Ground-state bootstrap of a double well coupled to three harmonic modes

On the whole of ℝ⁴, with ħ = 1, H = ½(p_x² + p_y² + p_z² + p_w²) + V and
  V = 0.5(x² − 2)² + y² + x²y² + z² + 3x²z² + 0.25(w − x)².
Bound the ground energy E₀ on both sides.

Bounds, including derived ones, are rounded outwards (lower ones down, upper ones up). Widths, growth factors and percentages come from the printed numbers, and keep two significant digits.

Expanded, V = 0.5x⁴ + x²y² + 3x²z² − 1.75x² − 0.5xw + y² + z² + 0.25w² + 2. The ground state is invariant under z → −z, y → −y and (x, w) → (−x, −w). The partial derivatives of V are
  V_x = 2x³ + 2xy² + 6xz² − 3.5x − 0.5w
  V_y = 2x²y + 2y
  V_z = 6x²z + 2z
  V_w = −0.5x + 0.5w
Stationarity, ⟨[H, O]⟩ = 0, gives
  O = xp_x: ⟨p_x²⟩ = 2⟨x⁴⟩ + 2⟨x²y²⟩ + 6⟨x²z²⟩ − 3.5⟨x²⟩ − 0.5⟨xw⟩
  O = yp_y: ⟨p_y²⟩ = 2⟨x²y²⟩ + 2⟨y²⟩
  O = zp_z: ⟨p_z²⟩ = 6⟨x²z²⟩ + 2⟨z²⟩
  O = wp_w: ⟨p_w²⟩ = −0.5⟨xw⟩ + 0.5⟨w²⟩
  O = xp_w − wp_x: −2⟨x³w⟩ − 2⟨xy²w⟩ − 6⟨xz²w⟩ − 0.5⟨x²⟩ + 4⟨xw⟩ + 0.5⟨w²⟩ = 0
So E₀ = ⟨ε⟩, with ε = 1.5x⁴ + 3x²y² + 9x²z² − 3.5x² − xw + 2y² + 2z² + 0.5w² + 2.

Every state has ⟨O†O⟩ ≥ 0, and the ground state also has ⟨O†[H, O]⟩ ≥ 0, as O cannot lower its energy. For O = ∂_x + W, with a polynomial W, these are ⟨P⟩ ≥ 0 and ⟨N⟩ ≥ 0, where
  P = xV_x + W² − W_x, N = ½V_xx − 2WV_x + 0.5|∇W|², and likewise in the other variables.

From below:
  O = ∂_x + 0.6x − 0.4w: P₁ = 2x⁴ + 2x²y² + 6x²z² − 3.14x² − 0.98xw + 0.16w² − 0.6
  O = ∂_y + 1.4y: P₂ = 2x²y² + 3.96y² − 1.4
  O = ∂_z + 1.4z: P₃ = 6x²z² + 3.96z² − 1.4
  O = ∂_w − 0.4x + 0.5w: P₄ = 0.16x² − 0.9xw + 0.75w² − 0.5
  ε − 0.5P₁ − 0.5P₂ − 0.5P₃ − 0.5P₄ = 0.5x⁴ + x²y² + 3x²z² − 2.01x² − 0.06xw + 0.02y² + 0.02z² + 0.045w² + 3.95
This equals 1.8 + 0.02y² + x²y² + 0.02z² + 3x²z² + Σ vᵀGv, where the positive pivots of G's Gaussian elimination show that it is a sum of squares:
  v = (x², 1), G = [0.5, −1.0165; −1.0165, 2.15], pivots ≈ 0.50, 0.083
  v = (w, x), G = [0.045, −0.03; −0.03, 0.023], pivots ≈ 0.045, 0.0030
Hence E₀ ≥ 1.8.

Give weight 1 to x, y and z and weight 2 to w and each momentum. Both conditions, for all O up to a total weight, and stationarity, for products of two such O, form a semidefinite program in the moments. Its least and greatest ⟨H⟩ bound E₀, and its duals are checked exactly. The width between the bounds is relative to the zero-point energy, E₀ − min V ≈ 3.92.

constraints | free moments | lower | upper | width | seconds
⟨V⟩ with position moments only | 11 | 0 | none | — | 0.06
weight 2, without ⟨O†[H, O]⟩ ≥ 0 | 11 | 1.94 | none | — | 0.1
weight 2 (15 operators) | 11 | 1.94 | 4.94 | 0.77 | 0.2
weight 3 (40 operators) | 39 | 3.874 | 4.19 | 0.081 | 0.4
weight 4 (100 operators) | 90 | 3.91558 | 3.927 | 0.0029 | 2
weight 5 (216 operators) | 220 | 3.916035 | 3.916101 | 1.7×10⁻⁵ | 38

Trial states give E₀ ≤ 4.05 (Hartree product) and E₀ ≤ 3.916049 (20 oscillator states a variable). The bootstrap's upper bound passes the first at weight 4.

With constraints left out at weight 4, each bound's distance from the opposite end of the best interval, [3.916035, 3.916049], grows by the factor in brackets:

restriction | lower | upper
momenta appear in no product | 3.859 (×120) | 4.63 (×65)
no O above weight 2 mixes three variables | 3.91538 (×1.4) | 3.933 (×1.5)
⟨O†O⟩ only without momenta | 3.56 (×760) | 4.11 (×18)
no O of weight 4 acts on z | 3.9062 (×21) | 4.07 (×14)
no O of weight 4 acts on w | 3.9143 (×3.7) | 3.977 (×5.6)

The same constraints bound other means. The further columns are uncertified.

mean of | certified at weight 4 | a loose optimum at weight 2, without ⟨O†[H, O]⟩ ≥ 0 | Hartree product state
x² | [0.653, 0.679] | 2.02 | 0.53
y² | [0.2827, 0.2852] | 0.35 | 0.29
z² | [0.2255, 0.2294] | 0.35 | 0.22
w² | [0.970, 1.002] | 2.14 | 0.71
x²y² | [0.1608, 0.1668] | 0 within 10⁻⁴ | 0.15
z²w² | [0.2113, 0.2152] | not fixed | 0.15
y²w² | [0.2683, 0.2748] | not fixed | 0.20
x⁴ | [1.004, 1.051] | 4.08 | 0.69
p_x² | [0.569, 0.593] | 0.29 | 0.53

The covariance of x² and y² is in [−0.033, −0.017], so they are anticorrelated. A Gaussian with variances 0.46, 0.29, 0.23 and 0.71 gives E₀ ≤ 4.084, above the best upper bound by 4.3% of the zero-point energy. The harmonic approximation min V + ½Σω, with min V ≈ 0 and ω ≈ 0.68, 2.45, 2.92, 3.74, gives 4.895, which is provably too high.